The third electron miniband of an InGaAs-based superlattice with ten layers in 35.7 nm

At zero in-plane momentum, an electron's envelope u(z) has H = −(d/dz) p (d/dz) + V, with p = (38.1/m) meV nm² for a relative mass m. These model layers repeat without end:

layer | material | d (nm) | V (meV) | m
1 | In0.52Al0.48As | 3 | 520 | 0.075
2 | In0.53Ga0.47As | 7 | 0 | 0.043
3 | In0.52Al0.48As | 1.2 | 520 | 0.075
4 | In0.53Ga0.47As | 4 | 0 | 0.043
5 | In0.52Al0.48As | 1.5 | 520 | 0.075
6 | In0.53Ga0.47As | 5 | 0 | 0.043
7 | In0.52Al0.48As | 2 | 520 | 0.075
8 | InP | 5 | 240 | 0.08
9 | In0.52Al0.48As | 2 | 520 | 0.075
10 | In0.53Ga0.47As | 5 | 0 | 0.043

Enclose miniband 3 for all Bloch vectors, in meV.

All bounds are rounded outwards (lower ones down, upper ones up). Widths, gaps and percentages come from the printed bounds.

A free (Neumann) cut lets u jump, so it can only lower the levels. A hard (Dirichlet) one forces u = 0, and can only raise them. Neither leaves any dependence on the Bloch vector. Cutting all ten interfaces leaves boxes with levels V + p(jπ/d)², from j = 0 if free and j = 1 if hard. Here p ≈ 508.00, 886.05, 508.00, 886.05, 508.00, 886.05, 508.00, 476.25, 508.00, 886.05 and pπ²/d² ≈ 557.08, 178.47, 3481.8, 546.56, 2228.3, 349.80, 1253.4, 188.02, 1253.4, 349.80. Rounded outwards, the free levels start 0, 0, 0, 0 and the hard ones 179, 350, 350, 429.

Cutting through the middles of layers 1, 3, 5, 7 and 9 leaves five wells.

between layers | lowest free levels ≥ | lowest hard levels ≤
1 and 3 | 63.436, 277.271 | 97.811, 399.613
3 and 5 | 104.212, 535.792 | 245.306
5 and 7 | 93.935, 415.693 | 161.637, 674.874
7 and 9 | 297.358 | 347.727
9 and 1 | 106.701 | 143.646, 599.588

Sorted, these put miniband 3 in [104.212, 161.637] and miniband 4 above 106.701, which doesn't separate them.

Each level is certified by a count. A layer's solution with end values u and w gives ⟨H − E⟩ = a(u² + w²) − 2buw, where q = √(|E − V|/p), a = pq cot qd and b = pq/sin qd (hyperbolic if E < V). Adding these forms gives an exact Schur complement, a cyclic matrix in which neighbouring interfaces couple by −b (the last by +b if u is antiperiodic). So the levels below E number Σ ⌊qd/π⌋, over layers with E > V, plus that matrix's negative pivots (Wittrick–Williams).

By Floquet theory the bottom of miniband 3 is the third periodic level. At E = 123.395, with p and q unrounded in the later columns:

layer | E − V | q | qd | a | b
1 | −396.605 | 0.8836 | 2.651 | 453.3568 | 63.6950
2 | 123.395 | 0.3732 | 2.612 | −565.2214 | 654.8350
3 | −396.605 | 0.8836 | 1.060 | 571.2298 | 353.3103
4 | 123.395 | 0.3732 | 1.493 | 25.8666 | 331.6667
5 | −396.605 | 0.8836 | 1.325 | 517.0518 | 256.6462
6 | 123.395 | 0.3732 | 1.866 | −100.5161 | 345.5969
7 | −396.605 | 0.8836 | 1.767 | 475.8412 | 157.9542
8 | −116.605 | 0.4948 | 2.474 | 239.0233 | 39.9877
9 | −396.605 | 0.8836 | 1.767 | 475.8412 | 157.9542
10 | 123.395 | 0.3732 | 1.866 | −100.5161 | 345.5969

From the interface before layer 1, the diagonal is 352.8407, −111.8646, 6.0084, 597.0964, 542.9184, 416.5357, 375.3251, 714.8645, 714.8645, 375.3251 and the corner entry −345.5969. These rounded entries have pivots 353, −123, 3482, 561, 347, 227, −152, 879, 713, 0.0054, of the same signs as the exact ones, so the count is 0 + 2 = 2 and the bottom is above 123.395.

The top of miniband 3 is the third antiperiodic level. At E = 123.475:

layer | E − V | q | qd | a | b
1 | −396.525 | 0.8835 | 2.650 | 453.3135 | 63.7058
2 | 123.475 | 0.3733 | 2.613 | −566.5045 | 655.9969
3 | −396.525 | 0.8835 | 1.060 | 571.2019 | 353.3227
4 | 123.475 | 0.3733 | 1.493 | 25.7139 | 331.7617
5 | −396.525 | 0.8835 | 1.325 | 517.0193 | 256.6598
6 | 123.475 | 0.3733 | 1.867 | −100.7673 | 345.7725
7 | −396.525 | 0.8835 | 1.767 | 475.8031 | 157.9681
8 | −116.525 | 0.4946 | 2.473 | 238.9471 | 40.0084
9 | −396.525 | 0.8835 | 1.767 | 475.8031 | 157.9681
10 | 123.475 | 0.3733 | 1.867 | −100.7673 | 345.7725

From the interface before layer 1, the diagonal is 352.5462, −113.1910, 4.6974, 596.9158, 542.7332, 416.2520, 375.0358, 714.7502, 714.7502, 375.0358 and the corner entry 345.7725. These rounded entries have pivots 353, −125, 3456, 561, 346, 226, −154, 877, 713, −0.011, of the same signs as the exact ones, so the count is 0 + 3 = 3 and the top is below 123.475.

Bisecting on the same count gives the levels for each choice of cut:

cut at | bottom ≥ | top ≤ | excess over the last row's width | time
every interface | 0 | 350 | 4.4×10⁵% | –
every barrier | 104.212 | 161.637 | 7.3×10⁴% | 0.8 s
middle of layer 1 only | 117.9 | 128.6 | 1.3×10⁴% | 0.2 s on average
middle of layer 2 only | 115.8 | 162.6 | 5.9×10⁴% | –
middle of layer 3 only | 123.251 | 123.802 | 600% | –
middle of layer 4 only | 123.138 | 123.477 | 331% | –
middle of layer 5 only | 123.0 | 143.6 | 2.6×10⁴% | –
middle of layer 6 only | 122.4 | 159.6 | 4.7×10⁴% | –
middle of layer 7 only | 123.34 | 124.79 | 1742% | –
middle of layer 8 only | 123.266 | 123.600 | 324% | –
middle of layer 9 only | 114.5 | 137.3 | 2.9×10⁴% | –
middle of layer 10 only | 122.5 | 172.9 | 6.4×10⁴% | –
no cut | 123.3954 | 123.4741 | – | 0.2 s

The free cut in layer 9 loses about 8.9 at the bottom. Adding γu² just after it and subtracting γu² just before it changes nothing in the uncut crystal, but makes the bound 119.2917 at γ = 200, 123.3668 at γ = 400 and 114.1477 at γ = 810 meV nm. These γ are chosen from the uncut crystal's edge state, as about half, once and twice its p(du/dz)/u ≈ 403 there.

With no cut, the bottom is also at most 123.3955 and the top at least 123.4740, so the width lies in [0.0785, 0.0787]. Miniband 2 ends in [114.1329, 114.1330], so the gap below lies in [9.2624, 9.2626]. Miniband 4 starts in [172.9954, 172.9955], so the gap above lies in [49.5213, 49.5215].